A parabolic quantum dot with Rashba coupling in a magnetic field

An electron in the continuum plane has H = ½π² + 1.125r² + 2(σ_xπ_y − σ_yπ_x), with π = p + 2(−y, x) for a field B = 4, Pauli matrices σ and ħ = m = e = 1. Enclose E, the second level with J = L_z + σ_z/2 = 1/2.

Bounds, including intermediate ones, are rounded outwards (lower ones down, upper ones up). Relative gaps and percentages come from the printed numbers.

The Fock–Darwin frequencies are Ω = √(2.25 + 4) = 2.5 and Ω ± B/2 = 4.5 and 0.5. With n₊ and n₋ circular quanta, L_z = n₊ − n₋ and the energy is 2.5 + 4.5n₊ + ½n₋. The coupling raises n₊ while turning ↑ to ↓, with the squared element (2·4.5)²(n₊ + 1)/2.5 = 32.4(n₊ + 1), and raises n₋ while turning ↓ to ↑, with 0.4(n₋ + 1). The sector is a chain with energies aᵢ and bonds bᵢ from i to i + 1:
i | n₊, n₋, spin | aᵢ | bᵢ²
0 | 0, 0, ↑ | 2.5 | 32.4
1 | 1, 0, ↓ | 7 | 0.4
2 | 1, 1, ↑ | 7.5 | 64.8
3 | 2, 1, ↓ | 12 | 0.8
4 | 2, 2, ↑ | 12.5 | 97.2
5 | 3, 2, ↓ | 17 | 1.2
6 | 3, 3, ↑ | 17.5 | 129.6
7 | 4, 3, ↓ | 22 | 1.6
8 | 4, 4, ↑ | 22.5 | 162
9 | 5, 4, ↓ | 27 | 2

Cutting the chain gives upper bounds. For lower bounds, Cauchy–Schwarz trades each bond b of the tail for shifts −w and −b²/w of its two sites. If the tail then stays above ε, there are at most as many levels below ε as negative pivots dᵢ = aᵢ − ε − bᵢ²/dᵢ₊₁.

Keep 4 sites, with w alternating between 0.18 and 6.5 from b₃ on. Site 4 becomes 12.5 − 6.5 − 0.8/0.18 ≥ 1.555, and site 5 becomes 17 − 0.18 − 97.2/6.5 ≥ 1.866. Every two sites these rise by 2.8 and 0.015. At ε = 1.336:
  d₃ = 10.664 − 0.18 ≈ 10.484
  d₂ = 6.164 − 64.8/10.484 ≈ −0.01685
  d₁ = 5.664 + 0.4/0.01685 ≈ 29.4
  d₀ = 1.164 − 32.4/29.4 ≈ 0.062
With one negative pivot, E ≥ 1.336. The plain cut at ε = 1.403 has
  d₃ = 10.597
  d₂ = 6.097 − 64.8/10.597 ≈ −0.01794
  d₁ = 5.597 + 0.4/0.01794 ≈ 27.9
  d₀ = 1.097 − 32.4/27.9 ≈ −0.064
With two negative pivots, E ≤ 1.403.

Keep 8 sites, with w alternating between 0.11 and 6.5 from b₇ on. Site 8 becomes 22.5 − 6.5 − 1.6/0.11 ≥ 1.4545454, and site 9 becomes 27 − 0.11 − 162/6.5 ≥ 1.9669230. Every two sites these rise by 1.4 and 0.015. At ε = 1.3428723:
  d₇ = 20.6571277 − 0.11 ≈ 20.547128
  d₆ = 16.1571277 − 129.6/20.547128 ≈ 9.849677
  d₅ = 15.6571277 − 1.2/9.849677 ≈ 15.53529629
  d₄ = 11.1571277 − 97.2/15.53529629 ≈ 4.90040764
  d₃ = 10.6571277 − 0.8/4.90040764 ≈ 10.493875975
  d₂ = 6.1571277 − 64.8/10.493875975 ≈ −0.017902399
  d₁ = 5.6571277 + 0.4/0.017902399 ≈ 28.000502
  d₀ = 1.1571277 − 32.4/28.000502 ≈ 0.0000056
With one negative pivot, E ≥ 1.3428723. The plain cut at ε = 1.3428744 has
  d₇ = 20.6571256
  d₆ = 16.1571256 − 129.6/20.6571256 ≈ 9.8832614
  d₅ = 15.6571256 − 1.2/9.8832614 ≈ 15.53570819
  d₄ = 11.1571256 − 97.2/15.53570819 ≈ 4.900571421
  d₃ = 10.6571256 − 0.8/4.900571421 ≈ 10.4938793311
  d₂ = 6.1571256 − 64.8/10.4938793311 ≈ −0.01790252406
  d₁ = 5.6571256 + 0.4/0.01790252406 ≈ 28.0003437
  d₀ = 1.1571256 − 32.4/28.0003437 ≈ −0.0000031
With two negative pivots, E ≤ 1.3428744.

In exact arithmetic, with gaps relative to the oscillator energy 2.5:
sites | first w | lower | upper | relative gap | seconds
2 | 1.3 | 0 | 11 | 4.4 | 0.03
3 | 6.5 | 0.9 | 7.6 | 2.7 | 0.04
4 | 0.18 | 1.336 | 1.403 | 0.027 | 0.04
5 | 6.5 | 1.339 | 1.377 | 0.015 | 0.04
6 | 0.13 | 1.34283 | 1.34346 | 2.5e-4 | 0.05
8 | 0.11 | 1.3428723 | 1.3428744 | 8.4e-7 | 0.04
10 | 0.11 | 1.3428724029 | 1.3428724067 | 1.5e-9 | 0.04

The eigenstate's weights on sites 0 to 7 are about 0.0118, 4.9e-4, 0.6112, 0.3596, 0.0120, 0.0048, 6.0e-5 and 1.8e-5 (uncertified). They give ⟨σ_z⟩ ≈ 0.270. Second-order perturbation theory from site 1 gives 7 + 32.4/4.5 − 0.4/0.5 ≈ 13.400, which is above the best upper bound by 482% of 2.5.

The lowest level at six values of J:
J | without the coupling | lower | upper
3/2 | 7 | 0.86164 | 0.86165
1/2 | 2.5 | −1.40220 | −1.40219
−1/2 | 2.5 | −1.00947 | −1.00946
−3/2 | 3 | −0.61077 | −0.61076
−5/2 | 3.5 | −0.20700 | −0.20699
−7/2 | 4 | 0.20113 | 0.20114
Of these, J = 1/2 is the lowest.